Free energy of the three-state Potts antiferromagnet in a field on the honeycomb lattice

The infinite honeycomb lattice has sites A and B in each cell (x,y). The bonds are A–B, A–B(−1,0), A–B(0,−1) and their translates, where a bare letter means cell 0. Each site has a colour a, b or c. δᵢⱼ is 1 for equal colours, uᵢ is 1 for colour a, and both are otherwise 0. The Boltzmann weight has a factor (1/8)^δᵢⱼ for each bond and (3/4)^uᵢ for each site. Z sums these weights on a box of N sites with free boundaries. Bound p = lim (ln Z)/N, which is −βf per site.

Bounds are rounded outwards (lower ones down, upper ones up). Gaps and percentages come from the printed numbers.

Give the states a, b, c independent probabilities (17/113, 1/113, 95/113) on A; (46/195, 148/195, 1/195) on B. By Gibbs–Bogoliubov, p is at least any state's entropy plus its mean log weight, here 0.524874 + 0.069775 ln(1/8) + 0.193170 ln(3/4), so p ≥ 0.3242.

Order the sites by y, then x, then letter, and write the weight as a product of one factor W per site, which depends on that site and on a few earlier ones, its shield. Summing over the last site turns its W into a number R(shield), and so on backwards, so each site multiplies Z by between min R and max R. Moving a positive factor from some sites in one W to their translates in another leaves p unchanged, and can make R more even. Each site is numbered 0, and its shield 1, 2, … is the first k of its list, but always includes those before the semicolon, with which it interacts.
A: B(−1,0), B(0,−1); B(1,−1), B(2,−1), B(3,−1), B(−2,0), B(4,−1)
B: A; B(1,−1), B(−1,0), B(2,−1), B(3,−1), B(−2,0), B(4,−1)
Shield states are listed up to exchanging b and c.

With nothing moved, only the sites that interact with site 0 matter.
A: W = (1/8)^(δ₀₁ + δ₀₂) · (3/4)^u₀, so R(aa) = 3/256 + 2 = 515/256, R(ab) = R(ba) = 3/32 + 1/8 + 1 = 39/32, R(bb) = 3/4 + 1/64 + 1 = 113/64, R(bc) = 3/4 + 2×1/8 = 1.
B: W = (1/8)^δ₀₁ · (3/4)^u₀, so R(a) = 3/32 + 2 = 67/32, R(b) = 3/4 + 1/8 + 1 = 15/8.
Hence 1 × 15/8 ≤ e^(2p) ≤ 515/256 × 67/32, and 0.314 ≤ p ≤ 0.719.

At k = 1, move factors from 2 of A to 0 of B and 1 of B to 0 of A.
A: W = (1/8)^(δ₀₁ + δ₀₂) · (3/4)^u₀ · (7/8)^u₂ · (10/9)^u₀, so R(aa) = 0.011 + 2×0.875 = 1.761, R(ab) = 0.104 + 0.125 + 1 = 1.229, R(ba) = 0.0911 + 0.1094 + 0.8750 ≈ 1.076, R(bb) = 0.833 + 0.016 + 1 = 1.849, R(bc) = 0.833 + 2×0.125 = 1.083.
B: W = (1/8)^δ₀₁ · (3/4)^u₀ · (8/7)^u₀ · (9/10)^u₁, so R(a) = 27/280 + 2×9/10 = 531/280, R(b) = 6/7 + 1/8 + 1 = 111/56.
Hence, rounding outwards, 1.075 × 531/280 ≤ e^(2p) ≤ 1.849 × 111/56, and 0.356 ≤ p ≤ 0.650.

At k = 2, move factors from 1,2 of A to 0,2 of B; 1 of A to 0 of B; 2 of A to 0 of B and 1 of B to 0 of A.
A: W = (1/8)^(δ₀₁ + δ₀₂) · (3/4)^u₀ · (5/8)^δ₁₂ · (9/10)^(u₁ + u₂) · (27/26)^u₀, so R(aa) = 0.0062 + 2×0.5063 ≈ 1.019, R(ab) = R(ba) = 0.0876 + 0.1125 + 0.9000 ≈ 1.100, R(bb) = 0.487 + 0.010 + 0.625 = 1.122, R(bc) = 0.779 + 2×0.125 = 1.029.
B: W = (1/8)^δ₀₁ · (3/4)^u₀ · (8/5)^δ₀₂ · (10/9)^(2u₀) · (26/27)^u₁, so R(aa) = 0.178 + 2×0.963 = 2.104, R(ab) = 0.111 + 1.541 + 0.963 = 2.615, R(ba) = 1.481 + 0.125 + 1 = 2.606, R(bb) = 0.926 + 0.200 + 1 = 2.126, R(bc) = 0.926 + 0.125 + 1.600 = 2.651.
Hence, rounding outwards, 1.018 × 2.104 ≤ e^(2p) ≤ 1.122 × 2.651, and 0.380 ≤ p ≤ 0.546.

At k = 3, move factors from 1,2 of A to 0,2 of B; 2,3 of A to 3,0 of B; 1,2 of B to 0,3 of A; 1,3 of B to 0,1 of A; 1 of A to 0 of B and 2 of A to 0 of B.
A: W = (1/8)^(δ₀₁ + δ₀₂) · (3/4)^u₀ · (7/11)^δ₁₂ · (12/13)^δ₂₃ · (9/11)^δ₀₃ · (31/32)^δ₀₁ · (13/15)^(u₁ + u₂), so R(aaa) = 0.8865, R(aab) = 0.8745, R(aba) = 0.064 + 0.108 + 0.867 = 1.039, R(abb) = 0.9545, R(abc) = 0.8961, R(baa) = 0.9582, R(bab) = 1.034, R(bac) = 0.8953, R(bba) = 1.036, R(bbb) = 1.035, R(bbc) = 1.008, R(bca) = 0.6136 + 0.1211 + 0.1250 = 0.8597, R(bcb) = 0.9741, R(bcc) = 0.8985.
B: W = (1/8)^δ₀₁ · (3/4)^u₀ · (11/7)^δ₀₂ · (13/12)^δ₀₃ · (11/9)^δ₁₂ · (32/31)^δ₁₃ · (15/13)^(2u₀), so R(aaa) = 2.791, R(aab) = 2.786, R(aba) = 2.794, R(abb) = 0.125 + 1.702 + 1 = 2.827, R(abc) = 2.780, R(baa) = 2.825, R(bab) = 2.792, R(bac) = 1.569 + 0.125 + 1.083 = 2.777, R(bba) = 2.784, R(bbb) = 2.790, R(bbc) = 2.785, R(bca) = 2.778, R(bcb) = 2.793, R(bcc) = 2.826.
Hence, rounding outwards, 0.8597 × 2.777 ≤ e^(2p) ≤ 1.040 × 2.828, and 0.435 ≤ p ≤ 0.540.

Next, arbitrary moved factors are optimized for each side separately, the lower one by a local search. The upper bound is then the Markov entropy decomposition, which replaces the entropy per site by that of a site given its shield. Gaps are relative to Δ = p + 0.0370, the gain over uniformly random states, which is 0.531 at the midpoint of the best bounds.
k | shield states | p ≥ | p ≤ | gap/Δ | time
1 | 7 | 0.432 | 0.636 | 38% | 0.2 s
2 | 10 | 0.447 | 0.524 | 15% | 0.2 s
3 | 28 | 0.474 | 0.519 | 8.5% | 0.2 s
4 | 82 | 0.486 | 0.500 | 2.6% | 0.3 s
5 | 244 | 0.4903 | 0.4991 | 1.7% | 0.5 s
6 | 730 | 0.4923 | 0.4957 | 0.64% | 3 s
7 | 2,188 | 0.4931 | 0.4952 | 0.40% | 45 s

Adding B(2,−1) for A and B(2,−1) for B at k = 4 divides the gap by 3.2, while adding B(3,−1) for A and B(3,−1) for B at k = 5 removes 37% of it. The Bethe approximation, 0.4885, lies 0.87% of Δ below the best lower bound. At k = 5, the upper bound is 0.719 with nothing moved, 0.6351 with one-site factors, 0.5060 with pairs, 0.4992 with triples and 0.4991 with four-site factors, as with all factors.

The local distribution that attains the k = 7 upper bound has, uncertified, ⟨δᵢⱼ⟩ = 0.053 and ⟨uᵢ⟩ = 0.307, against 0.047 and 0.193 in the product state. With the weight (3/4)^(uᵢ) changed to w^(uᵢ), the bounds on p are these.
w | product state ≥ | k = 5 ≥ | k = 5 ≤
2/5 | 0.219 | 0.310 | 0.328
3/5 | 0.283 | 0.422 | 0.434
2/3 | 0.302 | 0.4539 | 0.4638
3/4 | 0.324 | 0.4903 | 0.4991
4/5 | 0.337 | 0.5107 | 0.5190
5/6 | 0.345 | 0.5237 | 0.5318
10/11 | 0.365 | 0.5519 | 0.5597